Temple and Schur bounds for Cr₃Cu as a square

Sites 1, 2, 4 are Cr³⁺ (s = 3/2); site 3 is Cu²⁺ (s = 1/2). H = Σ J Sᵢ·Sⱼ over 4 bonds (model values, cm⁻¹):
J = 10 on 2–3
J = 9 on 3–4
J = 8 on 1–2, 1–4
Bound E(S), the lowest energy of total spin S, and find the ground state's spin.

Bounds are rounded outwards (lower ones down, upper ones up), and the squared elements w and the terms of Schur's sum are rounded up. Errors and differences come from the printed numbers.

With S(…) summing spins, H is H₀ = 8 S(1,3)·S(2,4) plus V = 2 S₂·S₃ + S₃·S₄. If S(1,3) and S(2,4) have spins a and b, H₀ has Kambe's levels ε = −4 a(a+1) − 4 b(b+1) + 4 S(S+1). Piece by piece,
  S₃·S(2,4) ≥ −(1/2)×(3 + 1) = −2
  S₂·S₃ ≥ −(1/2)×(3/2 + 1) = −1.25
Pairs in several pieces get their full J: 2×1 = 2 on 2–3. So V ≥ −2 − 1.25 = −3.25.

By Weyl, a sector's nth level is at least its nth ε − 3.25; ρ is this bound for n = 2. Its first Kambe state has ⟨H⟩ = η ≥ E, where each bond of V adds J × projection factors × the dot product of the groups it joins. V's squared elements w to other states follow from 6j symbols, and only nonzero ones are listed. Temple gives E ≥ η − Σw/(ρ − η) if η < ρ. The Schur complement gives E ≥ L if L < ρ and Σ w/(ε − 3.25 − L) ≤ η − L.

S = 1, 6 multiplets: (a, b) = (2, 3) at ε = −64, (2, 2) at −40, (1, 2) at −24, (2, 1) at −24, …
  η = −64 + 2×(1/2)×(1/4)×(−8) + 1×(1/4)×(1/2)×(−8) = −67, and ρ = −43.25.
  To (2, 2) at −40: w = (2 − 1)²×7/160 = 0.04375
  To (1, 2) at −24: w = (2 − 1)²×63/160 < 0.3938
  Temple: E ≥ −67 − 0.43755/23.75 ≥ −67.0185.
  Schur: L = −67.0118 works, as 0.04375/23.7618 + 0.3938/39.7618 ≤ 0.00185 + 0.00991 = 0.01176 ≤ 0.0118.

S = 0, 2 multiplets: (a, b) = (2, 2) at ε = −48, (1, 1) at −16.
  η = −48 + 2×(1/2)×(1/4)×(−6) + 1×(1/4)×(1/2)×(−6) = −50.25, and ρ = −19.25.
  To (1, 1) at −16: w = (2 − 1)²×3/4 = 0.75
  Temple: E ≥ −50.25 − 0.75/31 ≥ −50.2742.
  Schur: L = −50.2742 works, as 0.75/31.0242 ≤ 0.02418 ≤ 0.0242.

S = 2, 7 multiplets: (a, b) = (2, 3) at ε = −48, (1, 3) at −32, (2, 2) at −24, (1, 2) at −8, …
  η = −48 + 2×(1/2)×(1/4)×(−6) + 1×(1/4)×(1/2)×(−6) = −50.25, and ρ = −35.25.
  To (1, 3) at −32: w = (2 + 1)²×3/8 = 3.375
  To (2, 2) at −24: w = (2 − 1)²×9/80 = 0.1125
  To (1, 2) at −8: w = (2 − 1)²×21/80 = 0.2625
  Temple: E ≥ −50.25 − 3.75/15 ≥ −50.5000.
  Schur: L = −50.4831 works, as 3.375/15.2331 + 0.1125/23.2331 + 0.2625/39.2331 ≤ 0.221558 + 0.004843 + 0.006691 = 0.233092 ≤ 0.2331.

Diagonalization certifies −67.0104078 ≤ E(1) ≤ −67.0104077. Errors from that upper end, relative to η − E ≈ −67 + 67.0104077 = 0.0104077, with Schur and Ritz keeping the lowest Kambe states exactly:
  Weyl: ≥ −67.25 (2302%)
  Temple: ≥ −67.0185 (78%)
  1 state: ≥ −67.0118 (13%), ≤ −67 (100%)
  2 states: ≥ −67.01137 (9.2%), ≤ −67.0017 (84%)
  4 states: ≥ −67.0104078 (<0.01%), ≤ −67.0104076 (<0.01%)
Second-order perturbation theory, −67 − 0.04375/24 − 0.3938/40 ≈ −67.0117, is too low by 12% of η − E.

For other spins Weyl gives E(3) ≥ −27.25 from (2, 3), E(4) ≥ 4.75 from (2, 3), E(5) ≥ 44.75 from (2, 3). So S = 1 is lowest, by between −50.4831 + 67.0104077 = 16.5273077 and −50.25 + 67.0104078 = 16.7604078 cm⁻¹.